When does the tail 1/r³ − 1/r⁶ outside a hard core first bind in the d wave? Pointwise and averaged bounds

Take H = −∇² − g v(r) (ħ = 1, mass ½) in the continuum in three dimensions, with v(r) = 1/r³ − 1/r⁶ outside a hard core at r = 1, where the wavefunction vanishes. Bound states with ℓ = 2 appear at g = g₁, g₂, …. Write the radial function at zero energy as f/r³, and bound g₁ by iterating from f₀ = 1. Compare the start 1 − 1/r, and the case of ℓ = 3.

Bounds are rounded outwards (lower ones down, upper ones up), and Temple's parameter ρ is rounded down. Errors and gaps come from the printed numbers.

Let h = Gf be the bounded solution of −h″ + 4h′/r = v f with h(1) = 0. G has a positive kernel and eigenvalues 1/gⱼ, so g₁ lies between the extremes of f/Gf for any positive f (Collatz–Wielandt). Put fₙ₊₁ = Gfₙ.

v f₀ = 1/r³ − 1/r⁶
f₁ = 5/36 − 1/(6r) + 1/(36r⁴)
f₀/f₁ has its minimum 1/(5/36) = 36/5 = 7.2 at r = ∞, and diverges at r = 1. Indeed f₀ − (36/5)f₁ = z(6 − z³)/5 ≥ 0, with z = 1/r.
v f₁ = 5/(36r³) − 1/(6r⁴) − 5/(36r⁶) + 7/(36r⁷) − 1/(36r¹⁰)
f₂ = 64907/5896800 − 5/(216r) + 1/(84r²) + 5/(1296r⁴) − 7/(1800r⁵) + 1/(3744r⁸)
f₁/f₂ has its minimum (5/36)/(64907/5896800) = 819000/64907 ≈ 12.618 at r = ∞, and has its maximum, from the slopes, (1/18)/(179/147420) = 8190/179 ≈ 45.754 at r = 1. Indeed f₁ − (819000/64907)f₂ = z(1 − z)(32562 − 6438z − 6438z² − 11865z³ + 875z⁴ + 875z⁵ + 875z⁶)/259628 ≥ 0, with z = 1/r. Then f₃ and f₄ are found in the same way, but not written out.

G is symmetric, so aᵢ₊ⱼ = ∫₁^∞ v fᵢ fⱼ dr/r⁴ depends only on i + j, and each aₖ/aₖ₊₁ is a Rayleigh quotient above g₁.
a₀ = 1/6 − 1/9 = 1/18 ≈ 0.05555556
a₁ = 5/216 − 1/42 − 5/324 + 7/360 − 1/468 = 179/147420 ≈ 0.001214218, a₀/a₁ = 8190/179 ≈ 45.75419
a₂ = 16645/396972576 ≈ 0.00004192985, a₁/a₂ = 2410056/83225 ≈ 28.95832
a₃ ≈ 1.6425081×10⁻⁶, a₂/a₃ ≈ 25.52794
a₄ ≈ 6.7535047×10⁻⁸, a₃/a₄ ≈ 24.32083

Temple's inequality needs a number ρ ≤ g₂. Here Tr G = ∫₁^∞ r v (1 − 1/r⁵) dr/5 = 5/36 ≈ 0.13889, so g₁ ≤ a₁/a₂ ≤ 28.96 gives g₂ ≥ 1/(5/36 − 1/28.96) ≥ 9.58, which is no use, being below g₁. Likewise Tr G² = 502/184275 ≈ 0.0027242 gives g₂ ≥ 25.5. Likewise Tr G³ = 184937/1984862880 ≈ 0.000093174 gives g₂ ≥ 26.7. With ρ = 26.7, g₁ ≥ (ρaₖ₊₁ − aₖ)/(ρaₖ₊₂ − aₖ₊₁) if the numerator is positive, and k = 2 gives about (1.92512×10⁻⁶)/(1.60678×10⁻⁷). The row for fₙ gives the extremes of fₙ₋₁/fₙ, and then Temple's lower and Rayleigh's upper bound from the unrounded moments up to a₂ₙ, each pair with its relative gap.

iterate | least ratio | greatest | gap/g₁ | Temple | Rayleigh | gap/g₁
f₁ | 7.2 | none | open | none | 29.0 | open
f₂ | 12.6 | 45.8 | 142% | 11.9 | 24.33 | 53%
f₃ | 16.5 | 29.0 | 54% | 21.8 | 23.58 | 7.6%
f₄ | 19.1 | 25.6 | 28% | 23.01 | 23.408 | 1.7%

A validated node count gives 23.3503 < g₁ < 23.3504, and g₂ ≈ 45.43. Measured from the middle of that interval, the last step divided the least ratio's error by 1.6 and Rayleigh's by 4.0. Knowing g₂ ≥ 45.4 would raise Temple's bound at f₂ to 22.92, and cut its error from 49% to 1.8%.

Starting instead from f₀ = 1 − 1/r:
v f₀ = 1/r³ − 1/r⁴ − 1/r⁶ + 1/r⁷
f₁ = 551/6300 − 1/(6r) + 1/(14r²) + 1/(36r⁴) − 1/(50r⁵)
f₀/f₁ has its minimum 1/(551/6300) = 6300/551 ≈ 11.434 at r = ∞, and has its maximum, from the slopes, 1/(4/315) = 315/4 = 78.75 at r = 1. Indeed f₀ − (6300/551)f₁ = z(1 − z)(499 + 49z + 49z² − 126z³)/551 ≥ 0, with z = 1/r.
v f₁ = 551/(6300r³) − 1/(6r⁴) + 1/(14r⁵) − 551/(6300r⁶) + 7/(36r⁷) − 16/(175r⁸) − 1/(36r¹⁰) + 1/(50r¹¹)
f₂ = 52021/9266400 − 551/(37800r) + 1/(84r²) − 1/(336r³) + 551/(226800r⁴) − 7/(1800r⁵) + 8/(5775r⁶) + 1/(3744r⁸) − 1/(6300r⁹)
f₁/f₂ has its minimum (551/6300)/(52021/9266400) = 5673096/364147 ≈ 15.579 at r = ∞, and has its maximum, from the slopes, (4/315)/(373/926640) = 82368/2611 ≈ 31.547 at r = 1.
a₀ = 1/6 − 2/7 + 1/8 − 1/9 + 1/5 − 1/11 = 109/27720 ≈ 0.003932179
a₁ = 81803/567567000 ≈ 0.0001441292, a₀/a₁ = 2231775/81803 ≈ 27.28231
a₂ ≈ 5.775167×10⁻⁶, a₁/a₂ ≈ 24.95672
So a₁/a₂ gives g₁ ≤ 25.0, an error of 7.1% instead of 24%, and f₁/f₂ lies between 15.5 and 31.6, a gap of 69% instead of 142%.

For ℓ = 3, the radial function is f/r⁴, −h″ + 6h′/r = v f with h(1) = 0, and aᵢ₊ⱼ = ∫₁^∞ v fᵢ fⱼ dr/r⁶. From f₀ = 1:
v f₀ = 1/r³ − 1/r⁶
f₁ = 9/88 − 1/(8r) + 1/(44r⁴)
f₀/f₁ has its minimum 1/(9/88) = 88/9 ≈ 9.7778 at r = ∞, and diverges at r = 1. Indeed f₀ − (88/9)f₁ = z(11 − 2z³)/9 ≥ 0, with z = 1/r.
v f₁ = 9/(88r³) − 1/(8r⁴) − 9/(88r⁶) + 13/(88r⁷) − 1/(44r¹⁰)
f₂ = 2017/348480 − 9/(704r) + 1/(144r²) + 9/(3872r⁴) − 13/(5280r⁵) + 1/(5280r⁸)
f₁/f₂ has its minimum (9/88)/(2017/348480) = 35640/2017 ≈ 17.670 at r = ∞, and has its maximum, from the slopes, (3/88)/(137/348480) = 11880/137 ≈ 86.715 at r = 1. Indeed f₁ − (35640/2017)f₂ = z(1 − z)(814 − 176z − 176z² − 324z³ + 27z⁴ + 27z⁵ + 27z⁶)/8068 ≥ 0, with z = 1/r.
a₀ = 1/8 − 1/11 = 3/88 ≈ 0.03409091
a₁ = 9/704 − 1/72 − 9/968 + 13/1056 − 1/660 = 137/348480 ≈ 0.0003931359, a₀/a₁ = 11880/137 ≈ 86.71533
a₂ = 6361/841617920 ≈ 7.558062×10⁻⁶, a₁/a₂ = 2977832/57249 ≈ 52.01544
a₃ ≈ 1.6962223×10⁻⁷, a₂/a₃ ≈ 44.55820
a₄ ≈ 4.0633046×10⁻⁹, a₃/a₄ ≈ 41.74490
Tr G³ = 54983/2524853760 ≈ 0.000021777 and g₁ ≤ a₁/a₂ ≤ 52.02 allow ρ = 40.8. That is too low for Temple's inequality at f₂, so the least value of f₁/f₂ and the quotient a₃/a₄ leave 17.6 ≤ g₁ ≤ 41.8.